Delsarte–Yudin bounds for 126 particles on the sphere S⁶ with the Yukawa repulsion exp(−4r)/r

N = 126 classical particles lie on the unit sphere in ℝ⁷, and r is the chord between two. The energy E sums exp(−4r)/r over all 7875 pairs, and E₀ is its minimum.

Bounds are rounded outwards (lower ones down, upper ones up). Gaps come from the printed bounds, and shares of the gap are rounded so that they add up.

Write exp(−4r)/r as f(t), with t = x·y = 1 − r²/2. The zonal polynomials of S⁶ are P₁ = t, P₂ = (7t² − 1)/6, P₃ = (3t³ − t)/2, P₄ = (33t⁴ − 18t² + 1)/16, P₅ = (143t⁵ − 110t³ + 15t)/48, P₆ = (143t⁶ − 143t⁴ + 33t² − 1)/32, … By the addition theorem, each structure factor S_k = 1 + (1/63) Σ_pairs P_k(t) is a sum of squares. For h = Σ c_k P_k,
E = 7938 c₀ − 63 h(1) + Σ_pairs (f − h) + 63 Σ_(k≥1) c_k S_k,
so E₀ ≥ 7938 c₀ − 63 h(1) if h ≤ f and c₁, c₂, … ≥ 0.

Where should h touch f? The uniform moments are ⟨t^j⟩ = 0, 1/7, 0, 1/21, 0, 5/231, 0, … If S₁ to S_m vanished, a particle's 125 partners would have Σ t^j = 126⟨t^j⟩ − 1 = −1, 17, −1, 5, −1, 19/11, −1, … up to j = m. Rule m, the Gauss or Radau quadrature for these sums, puts w partners at each root t of a polynomial. As f's derivatives are nonnegative, its Hermite interpolant there is an h ≤ f. Each has c_k ≥ 0, and proves E₀ ≥ 63 Σ w f. The last column is the rule's own 1 + Σ w P_(m+1)(t), which no real configuration can make negative. All entries are calculated from the unrounded t and w.
m | polynomial | t (w) | f(t) | lower bound | S_(m+1)
1 | 125t + 1 | −0.008 (125) | 0.002406 | 18.9 | −20
2 | (t + 1)(31t − 4) | −1 (15.17), 4/31 (109.83) | 0.0001677, 0.003861 | 26.8 | −21
3 | 59t² + 3t − 8 | −0.395 (59.55), 0.344 (65.45) | 0.0007518, 0.008926 | 39.62 | −5.5
4 | (t + 1)(36t² − 5t − 4) | −1 (3.16), −0.271 (70.17), 0.410 (51.67) | 0.0001677, 0.001066, 0.01194 | 43.59 | −5.0
5 | 39t³ + 9t² − 11t − 1 | −0.619 (20.96), −0.087 (66.66), 0.476 (37.39) | 0.0004155, 0.001862, 0.01624 | 46.619 | −0.50
6 | (t + 1)(55t³ + 9t² − 15t − 1) | −1 (0.38), −0.580 (23.76), −0.065 (64.78), 0.481 (36.08) | 0.0001677, 0.0004594, 0.001997, 0.01670 | 46.815 | 2.2
At m = 7, 11t⁴ + 44t³ + 6t² − 12t − 1 has a root outside (−1, 1). Rule 6 has S₈ = 3.4, S₉ = −0.80, S₁₀ = 0.15, S₁₁ = 1.3, S₁₂ = 1.7.

For an explicit h of degree 5, round the nodes to −0.6, −0.6, −0.1, −0.1, 0.5, 0.5 (doubled where h is tangent). Calculated unrounded and shown to 7 decimals, f's divided differences are
order 0: 0.0004364, 0.0004364, 0.0017871, 0.0017871, 0.0183156, 0.0183156
order 1: 0.0011121, 0.0027013, 0.0056316, 0.0275476, 0.0915782
order 2: 0.0031784, 0.0058606, 0.0365267, 0.1067176
order 3: 0.0053643, 0.0278783, 0.1169848
order 4: 0.0204673, 0.0810059
order 5: 0.0550351
h = 0.0004364 + 0.0011121(t + 0.6) + 0.0031784(t + 0.6)² + 0.0053643(t + 0.6)²(t + 0.1) + 0.0204673(t + 0.6)²(t + 0.1)² + 0.0550351(t + 0.6)²(t + 0.1)²(t − 0.5)
= 0.0024156 + 0.007107t + 0.0104743t² + 0.0290653t³ + 0.0699989t⁴ + 0.0550351t⁵
= 0.0072452 + 0.0251341 P₁ + 0.0417047 P₂ + 0.0476 P₃ + 0.0339388 P₄ + 0.0184733 P₅.
Here f − h = (t + 0.6)²(t + 0.1)²(t − 0.5)² f⁽⁶⁾(ξ)/720 ≥ 0, h(1) = 0.174096 and E₀ ≥ 46.54.

Rule 6 violates S₉ ≥ 0. Linear programs go further, with h ≤ f proved in interval arithmetic.
degree | k > 6 held at S_k ≈ 0 | nearest shells t (w) with w ≥ 0.01, uncertified | lower bound | next S_k ≤ −0.002 (k ≤ 22) | seconds
9 | 9 | −0.549 (23.63), −0.058 (63.62), 0.482 (35.82) | 46.841 | S₁₀ = −0.51 | 0.07
10 | 9, 10 | −0.442 (16.98), −0.047 (60.9), 0.484 (35.52) | 46.865 | – | 0.04

The best of 659 numerical descents has, numerically, 6 kinds of site (40 + 32 + 20 + 16 + 16 + 2), with t from −0.999 to 0.515. Its verified energy gives 46.865 ≤ E₀ ≤ 47.326. Random positions average 73.33, so the correlation energy (the amount that the upper bound saves) is 26.00. Relative to the correlation energy, the gap is 109% at degree 1, 79% at 2, 30% at 3, 14% at 4, 2.7% at 5, 2.0% at 6, 1.9% at 9 and 1.8% at 10.

Of the remaining gap of 0.461, Σ (f − h) supplies 16.7% (all shares are uncertified, and from unrounded values). Here the trial's pairs are assigned to the relaxed optimum's nearest shell in t:
r | partners, relaxed | partners, trial | share of gap
1.016 | 35.5 | 34.7 | 12.9%
1.447 | 60.9 | 63.86 | 3.4%
1.698 | 17.0 | 20.06 | 0.2%
1.826 | 11.5 | 6.06 | 0.2%
2.000 | 0.13 | 0.32 | under 0.1%
The S_k supply 83.3%. Forbidding P_k at degree 10 adds the last column to the relative gap. A 0 means zero within the solvers' tolerance.
k | c_k | relaxed S_k | trial S_k | share of gap | loss
1 | 0.0254 | 0 | 7.2×10⁻⁶ | under 0.1% | 160%
2 | 0.0432 | 0 | 0.0011 | 0.7% | 98%
3 | 0.0487 | 0 | 0.0020 | 1.3% | 67%
4 | 0.0390 | 0 | 0.00020 | 0.1% | 25%
5 | 0.0216 | 0 | 0.13 | 38.6% | 10%
6 | 0.00649 | 0 | 0.39 | 34.7% | 0.27%
7 | 0 | 2.5 | 1.6 | 0% | 0
8 | 0 | 2.7 | 2.9 | 0% | 0
9 | 0.00128 | 0 | 0.29 | 5.1% | 0.19%
10 | 0.00108 | 0 | 0.19 | 2.8% | 0.093%

No slack term can exceed the gap, so a ground state has every r ≥ 0.37 (by interval bounds on the last f − h; the trial's least is 0.985) and S₁ ≤ 0.461/(63c₁) ≤ 0.29, or |Σx| ≤ 6.1.